Classical Heisenberg spins on the centred square lattice, with J₁, J₂, J₂′ and J₃′

The infinite centred square lattice consists of the integer points (x, y), of type A where x + y is even and B where it is odd, with metric R² = x² + y². Each site has a classical unit vector S in three dimensions, and H = Σ J Sᵢ·Sⱼ, counting each pair once, with couplings labelled by symmetry class.

class | R² | example | pairs per site
1 | 1 | (0,0) to (1,0), A–B | 2
2 | 2 | (0,0) to (1,1), A–A | 1
2′ | 2 | (1,0) to (0,1), B–B | 1
3′ | 4 | (−1,0) to (1,0), B–B | 1

Bound the ground-state energy per site, E₀, for (J₁, J₂, J₂′, J₃′) = (5, 2, 1, 1), (10, 8, 9, 9), (10, 10, 6, −5) and (3, 2, −1, 2).

Decimal bounds are rounded outwards (lower ones down, upper ones up). Gaps come from the printed bounds.

The Luttinger–Tisza method relaxes |S| = 1 on every site to ⟨|S|²⟩ = 1 on average. The energy is then a quadratic form in Fourier modes, so E₀ ≥ min λ(k), where λ is the lowest eigenvalue of Λ = ½ Σ J e^(ik·r), summed over the separations r from one sublattice to another. Here k·r = ux + vy, and the sublattices are those of (0,0) and (1,0). The nonzero upper entries are
Λ₁₁ = 2J₂ cos u cos v
Λ₁₂ = J₁(cos u + cos v)
Λ₂₂ = 2J₂′ cos u cos v + J₃′(cos 2u + cos 2v)

Symmetric points of the zone, with some exact eigenvalues, are:
k₁ = (0°, 0°)
k₂ = (180°, 0°): −2J₂, 2J₃′ − 2J₂′
k₃ = (90°, 90°): −2J₃′, 0

For (5, 2, 1, 1), in terms of each class's mean C = ⟨Sᵢ·Sⱼ⟩, the energy per site is E = 10C₁ + 2C₂ + C₂′ + C₃′ ≥ −14. A squared sum of the spins a, b, c, … of a cluster is never negative, and averaging it over the cluster's symmetry images constrains these means. Brackets give the classes of its pairs. Elaborate squares can do better than simple ones, but are listed only where they match the best bound from λ.
On the straight row a (−1,0), b (0,0), c (1,0) [ab, bc in class 1; ac in 3′], ⟨|a + 2b + c|²⟩ = 6 + 8C₁ + 2C₃′, so L₁ = 3 + 4C₁ + C₃′ ≥ 0.
On the square a (0,−1), b (−1,0), c (1,0), d (0,1) [ab, ac, bd, cd in 2′; ad, bc in 3′], ⟨|a − b − c + d|²⟩ = 4 − 8C₂′ + 4C₃′, so L₂ = 1 − 2C₂′ + C₃′ ≥ 0.
On the square a (0,0), b (1,0), c (0,1), d (1,1) [ab, ac, bd, cd in 1; ad in 2; bc in 2′], ⟨|a + b + c + d|²⟩ = 4 + 8C₁ + 2C₂ + 2C₂′, so L₃ = 2 + 4C₁ + C₂ + C₂′ ≥ 0. So E + 6 = (1/2)L₁ + (1/2)L₂ + 2L₃ ≥ 0.
In floating point, λ = −6, −4, −2 at the symmetric points. The least found is −6, at k₁.
Collinear spins at azimuth k·r + φ on the site at r (one φ for each sublattice), with k = (0°, 0°), φ = (0°, 180°), all at polar angle 90° (as whenever none is given), have C = (−1, 1, 1, 1) and E = −6. So E₀ = −6. Relative to the size of the upper bound, the gaps were 133% (bonds) and 0 (squares).

For (10, 8, 9, 9), E = 20C₁ + 8C₂ + 9C₂′ + 9C₃′ ≥ −46.
On the sites of L₂, ⟨|a + b + c + d|²⟩ = 4 + 8C₂′ + 4C₃′, so L₄ = 1 + 2C₂′ + C₃′ ≥ 0.
On a (−1,0), b (0,0), c (1,0), d (0,2) [ab, bc in 1; bd in a further class 3, with R² = 4; ac in 3′; ad, cd in a further class 4, with R² = 5], ⟨|a + b + c − d|²⟩ = 4 + 4C₁ + 2C₃′ − 2C₃ − 4C₄, so 2 + 2C₁ + C₃′ − C₃ − 2C₄ ≥ 0. On a (−1,0), b (0,0), c (1,0), d (−1,1), e (1,1), f (0,2) [ab, ad, bc, ce in 1; bd, be, df, ef in 2; bf, de in 3; ac in 3′; ae, af, cd, cf in 4], ⟨|3a + b + 3c − d − e − 3f|²⟩ = 30 + 8C₂ + 18C₃′ − 4C₃ − 48C₄, so 15 + 4C₂ + 9C₃′ − 2C₃ − 24C₄ ≥ 0. On a (0,0), b (1,0), c (2,0), d (0,1), e (1,1), f (2,1), g (1,2) [ab, ad, bc, be, cf, de, ef, eg in 1; ae, ce in 2; bd, bf, dg, fg in 2′; ac in 3; bg, df in 3′; af, ag, cd, cg in 4], ⟨|a + b + c + d + 2e + f + g|²⟩ = 10 + 24C₁ + 8C₂ + 8C₂′ + 4C₃′ + 2C₃ + 8C₄, so 5 + 12C₁ + 4C₂ + 4C₂′ + 2C₃′ + C₃ + 4C₄ ≥ 0. Adding these three with weights 8, 1 and 10 cancels C₃ and C₄ and leaves L₅ = 81 + 136C₁ + 44C₂ + 40C₂′ + 37C₃′ ≥ 0. So E + 17 = (53/34)L₄ + (5/34)L₅ + (26/17)(1 + C₂) + 2(1 + C₃′) ≥ 0.
Here λ = 3.6393, −16, −18 at the symmetric points. The least found is −18, at k₃. That is weaker than the bound so far. The eigenvector at (90°, 90°) would need |S|² = (0, 2) on the sublattices.
Lyons and Kaplan fix ⟨|S|²⟩ on each type of site, so a shift of Λ’s diagonal that sums to zero costs unit spins nothing. Adding −1 on A and 1 on B lifts the least λ to −17, at k₂ and k₃.
Coplanar spins with k = (106.6°, 106.6°), φ = (0°, 0°) have C = (−0.28569, 0.08162, 0.08162, −0.83676) and E ≤ −11.8571. Coplanar spins with periods (2,2), (2,−2), pointing along [1,0,0] at (0,0), (1,0), (2,0); [0,1,0] at (0,1); [−1,0,0] at (1,1), (3,0), (3,1); [0,−1,0] at (2,1), have C = (0, −1, 0, −1) and E = −17. So E₀ = −17. The gaps were 171% (bonds) and 0 (squares).

For (10, 10, 6, −5), E = 20C₁ + 10C₂ + 6C₂′ − 5C₃′ ≥ −41. Better, E + 21 = 5L₃ + 5(1 + C₂) + (1 + C₂′) + 5(1 − C₃′) ≥ 0.
Here λ = −10.9317, −22, 0 at the symmetric points. The least found is −22, at k₂. That is weaker than the bound so far. The eigenvector at (180°, 0°) would need |S|² = (0, 2) on the sublattices.
Adding −1 on A and 1 on B lifts the least λ to −21, at k₂.
Collinear spins with k = (180°, 0°), φ = (0°, 0°) have C = (0, −1, −1, 1) and E = −21. So E₀ = −21. The gaps were 95% (bonds) and 0 (squares).

For (3, 2, −1, 2), E = 6C₁ + 2C₂ − C₂′ + 2C₃′ ≥ −11.
On (0,0), (1,0), (1,1) [ab, bc in 1; ac in 2], L₆ = ⟨|a + b + c|²⟩ = 3 + 4C₁ + 2C₂ ≥ 0. So E + 427/90 = (53/45)L₂ + (7/15)L₃ + (1/45)L₅ + (5/18)L₆ ≥ 0.
Here λ = −3.0828, −4, −4 at the symmetric points. The least found is −4.2311, at k = (63.3°, 63.3°). A grid of N steps along each reciprocal period misses at most B(2π/N)²/8, where B sums bounds on Λ's second derivatives in those phases. With B = 13, the grids N = 8, 64, 8192 (refined only where needed, in interval arithmetic) have the least λ = −4.2187, −4.2297, −4.2311, and so prove E₀ ≥ −5.23, −4.246, −4.2312. The eigenvector there would need |S|² = (0.45, 1.55) on the sublattices.
Adding −3/20 on A and 3/20 on B lifts the least λ to −4.1523, at k = (61.7°, 61.7°). With B = 13, the grid N = 8192 has the least λ = −4.15229, and so proves E₀ ≥ −4.1523.
Coplanar spins with k = (53.1°, 53.1°), φ = (0°, 180°) have C = (−0.6004, 0.3605, 0.3605, −0.2790) and E ≤ −3.7999. Noncoplanar spins, optimized in the 12-site cell with periods (2,2), (−2,4) (directions not listed), have C = (−0.299970, −0.550089, 0.250000, −0.500000) and E ≤ −4.1499. So −4.1523 ≤ E₀ ≤ −4.1499. The gaps were 165% (bonds), 14% (squares), 2.0% (Luttinger–Tisza) and 0.058% (Lyons–Kaplan).